Frustration among seven commuting Pauli strings on three qubits

Each site has a spin ½ with Pauli matrices X, Y, Z, and a string is a product of these. Using the relations among its commuting terms, find the lowest eigenvalue E₀ of
  (a) H = Y₁X₂ − Y₁Y₃ − X₂Y₃ + Z₁Y₂X₃ − Z₁Z₂Z₃ − X₁Z₂X₃ − X₁Y₂Z₃
  (b) H = −Y₁Y₂ + Y₁X₃ − 2Y₂X₃ + 2X₁X₂Z₃ − Z₁X₂Y₃ + X₁Z₂Y₃ + 3Z₁Z₂Z₃
  (c) H = −Y₁Y₂ − 3Y₁Y₃ + 3Y₂Y₃ − 2Z₁Z₂X₃ − 2X₁X₂X₃ − 2Z₁X₂Z₃ − X₁Z₂Z₃

(a) Give each string the sign that H favours: g₁ = −Y₁X₂, g₂ = Y₁Y₃, g₃ = X₂Y₃, g₄ = −Z₁Y₂X₃, g₅ = Z₁Z₂Z₃, g₆ = X₁Z₂X₃, g₇ = X₁Y₂Z₃. With the projectors uₖ = (1 − gₖ)/2,
  H = −7 + 2u₁ + 2u₂ + 2u₃ + 2u₄ + 2u₅ + 2u₆ + 2u₇.

Where a product is −1, at least one factor is −1. Among the frustrated products are
  g₁g₂g₃ = (−X₂Y₃)(X₂Y₃) = −1, so u₁ + u₂ + u₃ ≥ 1
  g₁g₄g₆ = (−X₁Z₂X₃)(X₁Z₂X₃) = −1, so u₁ + u₄ + u₆ ≥ 1
  g₁g₅g₇ = (−X₁Y₂Z₃)(X₁Y₂Z₃) = −1, so u₁ + u₅ + u₇ ≥ 1
  g₂g₄g₇ = (−X₁Y₂Z₃)(X₁Y₂Z₃) = −1, so u₂ + u₄ + u₇ ≥ 1
  g₂g₅g₆ = (−X₁Z₂X₃)(X₁Z₂X₃) = −1, so u₂ + u₅ + u₆ ≥ 1
  g₃g₄g₅ = (−Z₁Z₂Z₃)(Z₁Z₂Z₃) = −1, so u₃ + u₄ + u₅ ≥ 1
  g₃g₆g₇ = (−X₁Y₂Z₃)(X₁Y₂Z₃) = −1, so u₃ + u₆ + u₇ ≥ 1
With weights 2/3, 2/3, 2/3, 2/3, 2/3, 2/3 and 2/3 they add up to 2u₁ + 2u₂ + 2u₃ + 2u₄ + 2u₅ + 2u₆ + 2u₇ ≥ 14/3. No coefficient exceeds H's, so E₀ ≥ −7 + 14/3 = −7/3.

The strings g₁, g₂ and g₄ are independent, so some state has g₁ = g₂ = g₄ = 1. In it
  g₃ = −g₁g₂ = −1
  g₅ = g₁g₂g₄ = 1
  g₆ = −g₁g₄ = −1
  g₇ = −g₂g₄ = −1
It pays for g₃, g₆ and g₇, and has energy −7 + 2 + 2 + 2 = −1. Every level is −7 plus an even integer, which lifts the lower bound to −1. The bounds meet, so E₀ = −1.

(b) Let g₁ = Y₁Y₂, g₂ = −Y₁X₃, g₃ = Y₂X₃, g₄ = −X₁X₂Z₃, g₅ = Z₁X₂Y₃, g₆ = −X₁Z₂Y₃, g₇ = −Z₁Z₂Z₃. Then
  H = −11 + 2u₁ + 2u₂ + 4u₃ + 4u₄ + 2u₅ + 2u₆ + 6u₇.

Among the frustrated products are
  g₁g₄g₇ = (Z₁Z₂Z₃)(−Z₁Z₂Z₃) = −1, so u₁ + u₄ + u₇ ≥ 1
  g₂g₄g₅ = (−Z₁X₂Y₃)(Z₁X₂Y₃) = −1, so u₂ + u₄ + u₅ ≥ 1
  g₂g₆g₇ = (Z₁Z₂Z₃)(−Z₁Z₂Z₃) = −1, so u₂ + u₆ + u₇ ≥ 1
  g₃g₄g₆ = (X₁Z₂Y₃)(−X₁Z₂Y₃) = −1, so u₃ + u₄ + u₆ ≥ 1
  g₃g₅g₇ = (Z₁Z₂Z₃)(−Z₁Z₂Z₃) = −1, so u₃ + u₅ + u₇ ≥ 1
With weights 2, 1, 1, 1 and 1 they add up to 2u₁ + 2u₂ + 2u₃ + 4u₄ + 2u₅ + 2u₆ + 4u₇ ≥ 6, so E₀ ≥ −11 + 6 = −5.

The strings g₁, g₂ and g₄ are independent, so some state has g₁ = −1, g₂ = g₄ = 1. In it
  g₃ = −g₁g₂ = 1
  g₅ = −g₂g₄ = −1
  g₆ = g₁g₂g₄ = −1
  g₇ = −g₁g₄ = 1
It pays for g₁, g₅ and g₆, and has energy −11 + 2 + 2 + 2 = −5. The bounds meet, so E₀ = −5.

(c) Let g₁ = Y₁Y₂, g₂ = Y₁Y₃, g₃ = −Y₂Y₃, g₄ = Z₁Z₂X₃, g₅ = X₁X₂X₃, g₆ = Z₁X₂Z₃, g₇ = X₁Z₂Z₃. Then
  H = −14 + 2u₁ + 6u₂ + 6u₃ + 4u₄ + 4u₅ + 4u₆ + 2u₇.

Among the frustrated products are
  g₁g₂g₃ = (Y₂Y₃)(−Y₂Y₃) = −1, so u₁ + u₂ + u₃ ≥ 1
  g₂g₅g₆ = (−Z₁X₂Z₃)(Z₁X₂Z₃) = −1, so u₂ + u₅ + u₆ ≥ 1
With weights 2 and 4 they add up to 2u₁ + 6u₂ + 2u₃ + 4u₅ + 4u₆ ≥ 6, so E₀ ≥ −14 + 6 = −8.

The strings g₁, g₂ and g₄ are independent, so some state has g₁ = −1, g₂ = g₄ = 1. In it
  g₃ = −g₁g₂ = 1
  g₅ = −g₁g₄ = 1
  g₆ = g₁g₂g₄ = −1
  g₇ = g₂g₄ = 1
It pays for g₁ and g₆, and has energy −14 + 2 + 4 = −8. The bounds meet, so E₀ = −8.